Two-dimensional NH⁷⁺ at a bond length of 1, odd in x: a moment bootstrap for the energy, and which identities to add

An electron moves in the xz plane around two fixed nuclei on the z axis: A, of charge 7, at z = −0.5, and B, of charge 1, at z = 0.5. Its distances are a from A and b from B. E is the lowest level that is odd in x. In atomic units, without the constant Coulomb energy between A and B,
  H = −∇²/2 + V, with V = −7/a − 1/b.
A large variational calculation gives E ≈ −11.8640 (computed), and the continuum for this symmetry starts at 0. The task is to prove a lower bound without a basis set.

Use the elliptic coordinates λ = a + b and μ = a − b, and let p = λ² − μ², so that λ ≥ 1, −1 ≤ μ ≤ 1 and V = 12μ/p − 16λ/p. The lowest state is unique and has no nodes beyond those that its symmetry forces, so it is χ times a function of λ and μ, where χ = x. As ∇²χ = 0, ∇²(χf) = χΔf, where Δf = ∇²f + 2∇χ·∇f/χ. Then
  |∇λ|² = 4(λ² − 1)/p, |∇μ|² = 4(1 − μ²)/p, ∇λ·∇μ = 0, Δλ = 12λ/p, Δμ = −12μ/p.

Let ψ be the lowest state, ⟨X⟩ the mean of X with weight |ψ|², and g = ∇ ln(ψ/χ). For any function f, ⟨f(H − E)⟩ = 0, which after integrating by parts reads
  ⟨f|g|²/2 + f(V − E) − Δf/4⟩ = 0.
For any vector field Y, integrating by parts gives
  ⟨Y·g + div Y/2⟩ = 0,
where div includes the weight |χ|², so that div(h∇v) = ∇h·∇v + hΔv. Here Y and ∇f must stay bounded near the charges, have no jumps, and grow at most like a power, so that no boundary term is left. The bootstrap keeps a few of these identities, forgets that they come from a wave function, and allows any probability distribution of the configuration and of g that satisfies them. The bound is the lowest energy of any allowed distribution. An identity that this distribution already satisfies can't improve it alone. One that it violates may not either, if other distributions tie with it. To prove a bound, add the identities with multipliers, so that f and Y become sums. Completing the square in g gives
  ⟨f(V − E) − Δf/4 + div Y/2 − |Y|²/(2f)⟩ ≤ 0, provided that f ≥ 0.
So if the function in these brackets is nowhere negative with E₀ in place of E, then (E − E₀)⟨f⟩ ≥ 0, and E ≥ E₀. “Proved” means that this was verified rigorously for all configurations by Bernstein subdivision. Proved bounds are rounded down, and the gaps and their percentages come from the bounds and E as printed. Limits are for ε → 0⁺, and a vanishing probability can still add to a mean that is large there. The distributions are rounded, so they meet even the kept identities only to within about 3% of their terms.

Each round scans a list of 29 simple identities for single additions, taking each f with its matching Y. It also looks for groups, by adding all the identities up to some degree and, if they gain, dropping the least useful in turn. It sets aside additions that gain too little, are numerically doubtful, or would bring more than 6 new identities or 17 in all. Of the rest it keeps the one with the largest estimate of ln(old gap/new gap)/(n + 1), even if another has a better bound. Here n is the number of identities added, and the gap is to the computed E. Any other additions shown are picked afterwards, and only if their bounds are worse and don't nearly tie. The tests on the distributions also come afterwards, and play no part in the choice.

Start with (1) and (2):
  (1) f = 1: ⟨|g|²⟩/2 + 12⟨μ/p⟩ − 16⟨λ/p⟩ − E = 0.
  (2) Y = ∇λ: ⟨∇λ·g⟩ + 6⟨λ/p⟩ = 0.
With f = 1 and Y = 4.7∇λ, E ≥ −45 is proved, which leaves a gap of 33 to the computed E.
The allowed distribution with the lowest energy is about this one (computed), which no wave function has:
  probability 1 at λ = 1/ε + 1, μ = 0 (far away, in the midplane), with g = −4.7∇λ
  probability 6.2ε at λ = 1, μ = ε − 1 (at A), with g = −4.7∇λ

Round 1. Some of the candidate identities, tested on this distribution with E = −45:
  (3) Y = ∇μ: ⟨∇μ·g⟩ − 6⟨μ/p⟩ = 0.
    Here the left side is 0 + 18.6 ≈ 18.6.
  (4) Y = μ∇μ: ⟨μ∇μ·g⟩ + 2⟨1/p⟩ − 8⟨μ²/p⟩ = 0.
    Here the left side is 0 + 6.2 − 24.8 ≈ −18.6.
  (5) f = μ: ⟨μ|g|²⟩/2 + 3⟨μ/p⟩ − 16⟨λμ/p⟩ + 12⟨μ²/p⟩ − E⟨μ⟩ = 0.
    Here the left side is 0 − 9.3 + 49.6 + 37.2 + 0 ≈ 77.5.
  (6) Y = μ∇λ: ⟨μ∇λ·g⟩ + 6⟨λμ/p⟩ = 0.
    Here the left side is 0 − 18.6 ≈ −18.6.
Adding identities to those kept so far would give (computed):
  (3) and (4): E ≥ −12.1
  (4): E ≥ −13.9
  (3): E ≥ −14.2
  (5) and (6): E ≥ −39.3
Keep (3) and (4). With f = 1 and Y = 2.4∇λ + (2.025 − 0.31μ)∇μ, E ≥ −12.08 is proved, which leaves a gap of 0.22.
The allowed distribution with the lowest energy is about this one (computed), which no wave function has:
  probability 0.948 at λ = 1.36, μ = −0.75 (0.31 from A), with g = −2.4∇λ − 2.26∇μ
  probability 0.052 at λ = 1.36, μ = 1 (on the axis, 0.18 from B), with g = −2.4∇λ − 1.72∇μ

Round 2. Some of the candidate identities, tested on this distribution with E = −12.08:
  (7) Y = μ²∇μ: ⟨μ²∇μ·g⟩ + 4⟨μ/p⟩ − 10⟨μ³/p⟩ = 0.
    Here the left side is −1.64 − 1.96 + 2.50 ≈ −1.10.
  (5) as above.
    Here the left side is −7.3 − 1.5 + 10.7 + 5.7 − 8.0 ≈ −0.4.
  (6) as above.
    Here the left side is 4.01 − 4.01 ≈ 0.00.
  (8) Y = λμ∇μ: ⟨λμ∇μ·g⟩ + 2⟨λ/p⟩ − 8⟨λμ²/p⟩ = 0.
    Here the left side is 2.97 + 2.17 − 5.17 ≈ −0.03.
  (9) f = λ: ⟨λ|g|²⟩/2 − 3⟨λ/p⟩ − 16⟨λ²/p⟩ + 12⟨λμ/p⟩ − E⟨λ⟩ = 0.
    Here the left side is 15.1 − 3.3 − 23.6 − 8.0 + 16.4 ≈ −3.4.
  (10) Y = λ∇λ: ⟨λ∇λ·g⟩ + 8⟨λ²/p⟩ − 2⟨1/p⟩ = 0.
    Here the left side is −8.8 + 11.8 − 1.6 ≈ 1.4.
  (11) Y = λ∇μ: ⟨λ∇μ·g⟩ − 6⟨λμ/p⟩ = 0.
    Here the left side is −3.96 + 4.01 ≈ 0.05.
Adding identities to those kept so far would give (computed):
  (7): E ≥ −11.929
  (5) and (6): E ≥ −11.948
  (8): no gain (meaning under about 1% of what is left to gain)
  (9) and (10): no gain
  (11): no gain
Keep (7). With f = 1 and Y = 2.376∇λ + (2.13 − 0.305μ − 0.13μ²)∇μ, E ≥ −11.93 is proved, which leaves a gap of 0.066.
The allowed distribution with the lowest energy is about this one (computed), which no wave function has:
  probability 0.797 at λ = 1.37, μ = −0.59 (0.39 from A), with g = −2.38∇λ − 2.26∇μ
  probability 0.19 at λ = 1.36, μ = −1 (on the axis, 0.18 from A), with g = −2.38∇λ − 2.31∇μ
  probability 0.013 at λ = 1.36, μ = 1 (on the axis, 0.18 from B), with g = −2.38∇λ − 1.7∇μ

Round 3. Some of the candidate identities, tested on this distribution with E = −11.93:
  (9) as above.
    Here the left side is 15.0 − 3.1 − 22.7 − 8.5 + 16.3 ≈ −3.0.
  (10) as above.
    Here the left side is −8.6 + 11.4 − 1.5 ≈ 1.3.
  (12) f = μ²: ⟨μ²|g|²⟩/2 − 2⟨1/p⟩ + 8⟨μ²/p⟩ − 16⟨λμ²/p⟩ + 12⟨μ³/p⟩ − E⟨μ²⟩ = 0.
    Here the left side is 5.31 − 1.52 + 3.36 − 9.18 − 3.78 + 5.73 ≈ −0.08.
  (13) Y = μ²∇λ: ⟨μ²∇λ·g⟩ + 6⟨λμ²/p⟩ = 0.
    Here the left side is −3.45 + 3.44 ≈ −0.01.
  (11) as above.
    Here the left side is −4.21 + 4.23 ≈ 0.02.
  (14) f = μ³: ⟨μ³|g|²⟩/2 − 6⟨μ/p⟩ + 15⟨μ³/p⟩ − 16⟨λμ³/p⟩ + 12⟨μ⁴/p⟩ − E⟨μ³⟩ = 0.
    Here the left side is −3.78 + 3.10 − 4.73 + 6.88 + 3.63 − 4.06 ≈ 1.04.
  (15) Y = μ³∇λ: ⟨μ³∇λ·g⟩ + 6⟨λμ³/p⟩ = 0.
    Here the left side is 2.58 − 2.58 ≈ 0.00.
  (6) as above.
    Here the left side is 4.25 − 4.23 ≈ 0.02.
Adding identities to those kept so far would give (computed):
  (9) and (10): no gain
  (12) and (13): E ≥ −11.925
  (11): no gain
  (14) and (15): E ≥ −11.905
  (6): no gain
Keep (14) and (15). Leaving one of them out would give, for example (computed):
  (15) alone: no gain
  (14) alone: E ≥ −11.927
With f = 1 + 0.03μ³ and Y = (2.37 + 0.07μ³)∇λ + (2.176 − 0.26μ − 0.15μ²)∇μ, E ≥ −11.907 is proved, which leaves a gap of 0.043.
The allowed distribution with the lowest energy is about this one (computed), which no wave function has:
  probability 0.586 at λ = 1.37, μ = −0.85 (0.26 from A), with g = −2.37∇λ − 2.33∇μ
  probability 0.41 at λ = 1.37, μ = −0.37 (0.50 from A), with g = −2.37∇λ − 2.26∇μ
  probability 0.004 at λ = 1.4, μ = 1 (on the axis, 0.20 from B), with g = −2.37∇λ − 1.71∇μ

Round 4. Some of the candidate identities, tested on this distribution with E = −11.907:
  (11) as above.
    Here the left side is −4.32 + 4.23 ≈ −0.09.
  (16) f = λ²: ⟨λ²|g|²⟩/2 + 2⟨1/p⟩ − 8⟨λ²/p⟩ − 16⟨λ³/p⟩ + 12⟨λ²μ/p⟩ − E⟨λ²⟩ = 0.
    Here the left side is 20.6 + 1.5 − 11.2 − 30.8 − 11.6 + 22.4 ≈ −9.1.
  (10) as above.
    Here the left side is −8.5 + 11.2 − 1.5 ≈ 1.2.
  (6) as above.
    Here the left side is 4.27 − 4.23 ≈ 0.04.
  (5) as above.
    Here the left side is −7.1 − 1.5 + 11.3 + 4.8 − 7.7 ≈ −0.2.
Adding identities to those kept so far would give (computed):
  (11): no gain
  (10) and (16): E ≥ −11.874
  (6): no gain
  (5) and (6): E ≥ −11.905
Keep (10) and (16). Leaving one of them out would give, for example (computed):
  (16) alone: no gain
With f = 1 + 0.0034λ² + 0.033μ³ and Y = (2.3281 + 0.0514λ + 0.09μ³)∇λ + (2.1793 − 0.282μ − 0.166μ²)∇μ, E ≥ −11.8745 is proved, which leaves a gap of 0.011.
The allowed distribution with the lowest energy is about this one (computed), which no wave function has:
  probability 0.509 at λ = 1.33, μ = −0.86 (0.24 from A), with g = −2.37∇λ − 2.33∇μ
  probability 0.29 at λ = 1.16, μ = −0.36 (0.40 from A), with g = −2.38∇λ − 2.25∇μ
  probability 0.17 at λ = 2.15, μ = −0.8 (0.68 from A), with g = −2.4∇λ − 2.3∇μ
  probability 0.031 at λ = 3, μ = 1 (on the axis, 1.0 from B), with g = −2.42∇λ − 1.63∇μ

Round 5. Some of the candidate identities, tested on this distribution with E = −11.8745:
  (11) as above.
    Here the left side is −4.07 + 4.36 ≈ 0.29.
  (6) as above.
    Here the left side is 4.27 − 4.36 ≈ −0.09.
  (17) Y = λ²∇μ: ⟨λ²∇μ·g⟩ − 6⟨λ²μ/p⟩ = 0.
    Here the left side is −5.29 + 5.94 ≈ 0.65.
  (5) as above.
    Here the left side is −7.2 − 1.6 + 11.6 + 5.1 − 7.7 ≈ 0.2.
Adding identities to those kept so far would give (computed):
  (11): E ≥ −11.8717
  (6): E ≥ −11.8739
  (17): E ≥ −11.8705
  (5) and (6): E ≥ −11.8737
Keep (17). With f = 1 + 0.004λ² + 0.0284μ³ and Y = (2.31784 + 0.057λ + 0.066μ³)∇λ + (2.1742 − 0.253μ + 0.01λ² − 0.144μ²)∇μ, E ≥ −11.8708 is proved, which leaves a gap of 0.0068.
The allowed distribution with the lowest energy is about this one (computed), which no wave function has:
  probability 0.339 at λ = 1.2, μ = −0.85 (0.18 from A), with g = −2.37∇λ − 2.33∇μ
  probability 0.31 at λ = 1.28, μ = −0.37 (0.46 from A), with g = −2.38∇λ − 2.25∇μ
  probability 0.24 at λ = 2, μ = −0.89 (0.56 from A), with g = −2.39∇λ − 2.33∇μ
  probability 0.1 at λ = 1.92, μ = −0.33 (0.80 from A), with g = −2.39∇λ − 2.25∇μ
  probability 0.011 at λ = 1.9, μ = 1 (on the axis, 0.45 from B), with g = −2.39∇λ − 1.74∇μ

Round 6. Some of the candidate identities, tested on this distribution with E = −11.8708:
  (5) as above.
    Here the left side is −7.1 − 1.6 + 11.6 + 5.2 − 7.6 ≈ 0.5.
  (6) as above.
    Here the left side is 4.18 − 4.34 ≈ −0.16.
  (12) as above.
    Here the left side is 5.58 − 1.57 + 3.49 − 9.25 − 4.20 + 5.93 ≈ −0.02.
  (13) as above.
    Here the left side is −3.48 + 3.47 ≈ −0.01.
  (11) as above.
    Here the left side is −4.24 + 4.34 ≈ 0.10.
Adding identities to those kept so far would give (computed):
  (13): E ≥ −11.8704
  (5), (6), (12) and (13): E ≥ −11.8676
  (5) and (6): E ≥ −11.8698
  (11): no gain
  (6): E ≥ −11.8704
Keep (5), (6), (12) and (13). Leaving one of them out would give, for example (computed):
  (5), (6) and (12) alone: E ≥ −11.8697
  (5), (6) and (13) alone: E ≥ −11.8698
With f = 1 − 0.193μ + 0.0045λ² − 0.15μ² + 0.0085μ³ and Y = (2.314321 + 0.0624λ − 0.46μ − 0.36μ² + 0.02μ³)∇λ + (2.09269 − 0.7876μ + 0.009λ² − 0.4256μ²)∇μ, E ≥ −11.8678 is proved, which leaves a gap of 0.0038.
One more round was tried, but did not end in a better proved bound.

With 14 identities, the gap is 0.011% of the first one, and 0.032% of the binding energy.